Ising model on the simple cubic lattice, with J₁, J₂, J₃, J₄, J₅ and J₇

The infinite simple cubic lattice consists of the integer points (x, y, z), with metric R² = x² + y² + z². Each site has a spin σ = ±1, and H = Σ J σᵢσⱼ, counting each pair once, with couplings labelled by symmetry class.

class | R² | example | pairs per site
1 | 1 | (0,0,0) to (1,0,0) | 3
2 | 2 | (0,0,0) to (1,1,0) | 6
3 | 3 | (0,0,0) to (1,1,1) | 4
4 | 4 | (0,0,0) to (2,0,0) | 3
5 | 5 | (0,0,0) to (2,1,0) | 12
7 | 8 | (0,0,0) to (2,2,0) | 6

Bound the ground-state energy per site, E₀, for (J₁, J₂, J₃, J₄, J₅, J₇) = (−3, 2, −1, 1, 1, 1) and (−5, 1, 2, 1, −2, 2).

With spatial averages C = ⟨σᵢσⱼ⟩, the energy per site is E = 3J₁C₁ + 6J₂C₂ + 4J₃C₃ + 3J₄C₄ + 12J₅C₅ + 6J₇C₇. An inequality that holds in every state of a small cluster can be averaged over all the cluster's symmetry images. That makes it a linear constraint on these moments in any configuration, periodic or not. Below, a, b, c, … are the values on a cluster's sites, in order, and brackets give the classes of their pairs. Each step adds a constraint that the last optimum violates, and minimizes E again. The steps were picked from a wider search, with the final certificate known.

For (−3, 2, −1, 1, 1, 1), E = −9C₁ + 12C₂ − 4C₃ + 3C₄ + 12C₅ + 6C₇. Term by term, E ≥ −46 at the moments (C₁, C₂, C₃, C₄, C₅, C₇) = (1, −1, 1, −1, −1, −1).
On the 5-site cluster a (0,−1,0), b (−1,0,0), c (1,0,0), d (0,1,0), e (0,0,2) [ab, ac, bd, cd in class 2; ad, bc in 4; ae, be, ce, de in 5], ⟨(a+b+c+d+e)²⟩ = 5 + 8C₂ + 4C₄ + 8C₅ ≥ 1, as the sum is odd, so L₁ = 1 + 2C₂ + C₄ + 2C₅ ≥ 0. It was −4 at the last optimum; now linear programming gives E ≥ −28 at (1, −1, 1, 1, 0, −1).
On the centred tetrahedron a (0,0,0), b (2,2,0), c (1,1,1), d (2,0,2), e (0,2,2) [ac, bc, cd, ce in 3; ab, ad, ae, bd, be, de in 7], ⟨(a+b−c+d+e)²⟩ = 5 − 8C₃ + 12C₇ ≥ 1, so L₂ = 1 − 2C₃ + 3C₇ ≥ 0. It was −4; now E ≥ −20 at (1, −1, 1, 1, 0, 1/3).
On a (0,−1,0), b (−1,0,0), c (0,0,0), d (1,0,0), e (0,1,0), f (0,0,1) [ac, bc, cd, ce, cf in 1; ab, ad, af, be, bf, de, df, ef in 2; ae, bd in 4], ⟨(a+b−2c+d+e+f)²⟩ = 9 − 20C₁ + 16C₂ + 4C₄ ≥ 1, so L₃ = 2 − 5C₁ + 4C₂ + C₄ ≥ 0. It was −6; now E ≥ −82/5 at (3/5, 0, 1, 1, −1, 1/3).
On a (0,−1,0), b (−1,0,0), c (0,0,0), d (1,0,0), e (0,1,0), f (0,0,2) [ac, bc, cd, ce in 1; ab, ad, be, de in 2; ae, bd, cf in 4; af, bf, df, ef in 5], ⟨(a+b−c+d+e+2f)²⟩ = 9 − 8C₁ + 8C₂ + 16C₅ ≥ 1, so L₄ = 1 − C₁ + C₂ + 2C₅ ≥ 0. It was −8/5; now E ≥ −10 at (5/9, 4/9, 1, −1, −4/9, 1/3).
The certificate is E + 10 = 2L₁ + 2L₂ + L₃ + 4L₄, in which no term is negative. From above, a search of periodic cells suggests σ = −1 only where y − z ≡ 0, 1 mod 4 (4-site cell). Per cell 4 of 12, 12 of 24, 8 of 16, 8 of 12, 32 of 48 and 16 of 24 pairs are antiparallel, and the moments are (1/3, 0, 0, −1/3, −1/3, −1/3), so E₀ = −10.
Relative to the ordering energy (a uniformly random configuration’s energy minus this one’s), 10, the gap went 360%, 180%, 100%, 64%, 0, and dropping one constraint reopens it to 52% (L₁), 80% (L₂), 70% (L₃) or 64% (L₄). The simpler choice of σ = −1 only where y + z ≡ 0 mod 2 (2-site cell) has moments (−1/3, −1/3, 1, 1, −1/3, 1), so the certificate's nonzero terms are L₁ = 2/3, L₂ = 2, L₃ = 10/3 and L₄ = 1/3, and it lies 2·(2/3) + 2·2 + 10/3 + 4·(1/3) = 10 above the lower bound.

For (−5, 1, 2, 1, −2, 2), E = −15C₁ + 6C₂ + 8C₃ + 3C₄ − 24C₅ + 12C₇. With L₁ to L₄, E ≥ −56 at (1, 1, −1, −1, 1, −1).
On the sites of L₂, ⟨(a+b+c+d+e)²⟩ = 5 + 8C₃ + 12C₇ ≥ 1, so L₅ = 1 + 2C₃ + 3C₇ ≥ 0. It was −4; now E ≥ −40 at (1, 1, −1, −1, 1, 1/3).
On a (0,0,0), b (1,0,0), c (2,0,0), d (0,1,0), e (0,2,0), f (0,0,1), g (1,1,1), k (0,0,2) [ab, ad, af, bc, de, fk in 1; bd, bf, bg, df, dg, fg in 2; ag, cg, eg, gk in 3; ac, ae, ak in 4; be, bk, cd, cf, dk, ef in 5; ce, ck, ek in 7], ⟨(2c+2e+g+2k−a−b−d−f)²⟩ = 17 − 6C₁ + 10C₃ − 12C₄ − 24C₅ + 24C₇ ≥ 1, so L₆ = 8 − 3C₁ + 5C₃ − 6C₄ − 12C₅ + 12C₇ ≥ 0. It was −2; now E ≥ −38 at (1, 1, −1, −1, 1, 1/2).
On a (0,0,0), b (1,0,0), c (2,0,0), d (0,1,0), e (1,1,0), f (2,1,0), g (0,2,0), k (1,2,0), l (2,2,0) [ab, ad, bc, be, cf, de, dg, ef, ek, fl, gk, kl in 1; ae, bd, bf, ce, dk, eg, el, fk in 2; ac, ag, bk, cl, df, gl in 4; af, ak, bg, bl, cd, ck, dl, fg in 5; al, cg in 7], ⟨(a−b+c−d+e−f+g−k+l)²⟩ = 9 − 24C₁ + 16C₂ + 12C₄ − 16C₅ + 4C₇ ≥ 1, so L₇ = 2 − 6C₁ + 4C₂ + 3C₄ − 4C₅ + C₇ ≥ 0. It was −13/2; now E ≥ −362/15 at (−1/45, 1, −1, −37/45, 1, 1/3).
On a (0,0,0), b (1,0,0), c (0,1,0), d (1,1,0), e (2,1,0), f (1,2,0), g (0,0,1), k (1,0,1), l (2,0,1), m (0,1,1), o (2,1,1), p (0,2,1), r (1,2,1), s (1,0,2), t (0,1,2), u (1,1,2), add these lines, whose means follow the arrows:
  −(bd + bk + cd + cm + gk + gm) − 4(de + df + eo + fr + kl + ks + lo + mp + mt + pr + su + tu) → −54C₁
  2(ad + ak + am) − (be + bl + cf + cp + gs + gt) − 2(dk + dm + do + dr + km + ko + ku + mr + mu + or + ou + ru) → −24C₂
  4(dl + dp + ek + er + fm + fo + kt + lu + ms + os + pu + rt) + 2(bm + bo + ck + cr + dg + gu) → 60C₃
  6(du + kr + mo) + 2(bf + bs + ce + ct + gl + gp) → 30C₄
  −(br + bu + co + cu + go + gr) − 4(ae + af + al + ap + as + at + ds + dt + em + eu + fk + fu + kp + lm + lr + op + ot + rs) → −78C₅
  8(et + fs + lp) → 24C₇
  2(ao + ar + au) − (bp + bt + cl + cs + eg + fg) → 0, in a further class 6, with R² = 6
Over 2¹⁶ states the least sum is −42, so L₈ = 7 − 9C₁ − 4C₂ + 10C₃ + 5C₄ − 13C₅ + 4C₇ ≥ 0. It was −1016/45; now E ≥ −6698/385 at (−1, −1, −43/55, −9/77, 1, 27/77).
On a (1,1,−1), b (0,0,0), c (1,0,0), d (2,0,0), e (0,1,0), f (2,1,0), g (0,2,0), k (1,2,0), l (2,2,0), m (0,0,1), o (1,0,1), p (2,0,1), r (0,1,1), s (2,1,1), t (0,2,1), u (1,2,1), v (2,2,1), w (1,1,2), add:
  −2(bc + be + cd + df + eg + fl + gk + kl + mo + mr + op + ps + rt + sv + tu + uv) → −32C₁
  2(ce + cf + ek + fk + or + os + ru + su) + bo + br + cm + cp + do + ds + em + et + fp + fv + gr + gu + kt + kv + ls + lu − 2(ac + ae + af + ak + ow + rw + sw + uw) → 16C₂
  3(ab + ad + ag + al + mw + pw + tw + vw) → 24C₃
  2(ck + ef + ou + rs) → 8C₄
  −2(bf + bk + cg + cl + de + dk + el + fg + ms + mu + ot + ov + pr + pu + rv + st) − 6(bp + bt + dm + dv + gm + gv + lp + lt) → −80C₅
  7(bl + dg + mv + pt) → 28C₇
  bs + bu + ct + cv + dr + du + ep + ev + fm + ft + go + gs + km + kp + lo + lr − 2(am + ap + at + av + bw + dw + gw + lw) → 0, in class 6
Over 2¹⁸ states the least sum is −36, so L₉ = 9 − 8C₁ + 4C₂ + 6C₃ + 2C₄ − 20C₅ + 7C₇ ≥ 0. It was −3646/385; now E ≥ −5508/433 at (206/1299, 97/866, 0, 1/433, 380/1299, −1/3).
On the sites of L₉, add:
  −3(bc + be + cd + df + eg + fl + gk + kl + mo + mr + op + ps + rt + sv + tu + uv) → −48C₁
  2(ce + cf + ek + fk + or + os + ru + su) + bo + br + cm + cp + do + ds + em + et + fp + fv + gr + gu + kt + kv + ls + lu − 2(ac + ae + af + ak + ow + rw + sw + uw) → 16C₂
  4(ab + ad + ag + al + mw + pw + tw + vw) → 32C₃
  2(bd + bg + ck + dl + ef + gl + mp + mt + ou + pv + rs + tv) → 24C₄
  −3(bf + bk + cg + cl + de + dk + el + fg + ms + mu + ot + ov + pr + pu + rv + st) − 8(bp + bt + dm + dv + gm + gv + lp + lt) → −112C₅
  10(bl + dg + mv + pt) → 40C₇
  bs + bu + ct + cv + dr + du + ep + ev + fm + ft + go + gs + km + kp + lo + lr − 2(am + ap + at + av + bw + dw + gw + lw) → 0, in class 6
Over 2¹⁸ states the least sum is −48, so L₁₀ = 6 − 6C₁ + 2C₂ + 4C₃ + 3C₄ − 14C₅ + 5C₇ ≥ 0. It was −209/433; now E ≥ −989/78 at (49/234, −11/234, −19/78, 23/117, 19/78, −20/117).
The certificate is E + 989/78 = (67/572)L₅ + (212/429)L₆ + (527/429)L₇ + (32/143)L₈ + (259/572)L₉ + (73/858)L₁₀. Take σ = −1 only at (0,−1,0), (1,−1,0), (−1,0,0), (0,0,0), (0,1,0), (2,1,0), (2,2,0), (1,−1,1), (2,0,1), (0,1,1), (2,1,1), (−1,2,1), (0,2,1), (0,−1,2), (−1,0,2), (0,0,2), (2,2,2), (1,0,3), (0,0,4), (1,0,4), with periods (3,3,0), (3,0,3), (0,3,3) (54-site cell). Per cell 72 of 162, 180 of 324, 128 of 216, 72 of 162, 240 of 648 and 180 of 324 pairs are antiparallel, and the moments are (1/9, −1/9, −5/27, 1/9, 7/27, −1/9), so −989/78 ≤ E₀ ≤ −298/27. The gap, (67/572)·(8/27) + (212/429)·(44/27) + (527/429)·(2/27) + (32/143)·(4/3) + (259/572)·(22/27) + (73/858)·(14/27) = 1153/702, comes from L₅ = 8/27, L₆ = 44/27, L₇ = 2/27, L₈ = 4/3, L₉ = 22/27 and L₁₀ = 14/27. The search did not close it.
Relative to the ordering energy, 298/27, the gap went 407%, 262%, 244%, 119%, 58%, 15%, 15%, and dropping one constraint widens it to 17% (L₅), 41% (L₆), 26% (L₇), 33% (L₈) or 21% (L₉). Dropping another loses only 0.37% (L₁₀) of that energy. The simpler choice of σ = −1 only where z ≡ 0, 1 mod 4 (4-site cell) has moments (2/3, 1/3, 0, 1/3, 0, −1/3), so the certificate's nonzero terms are L₉ = 10/3 and L₁₀ = 2, and it lies (259/572)·(10/3) + (73/858)·2 = 131/78 above the lower bound.

The searches whose results were kept took 2 s.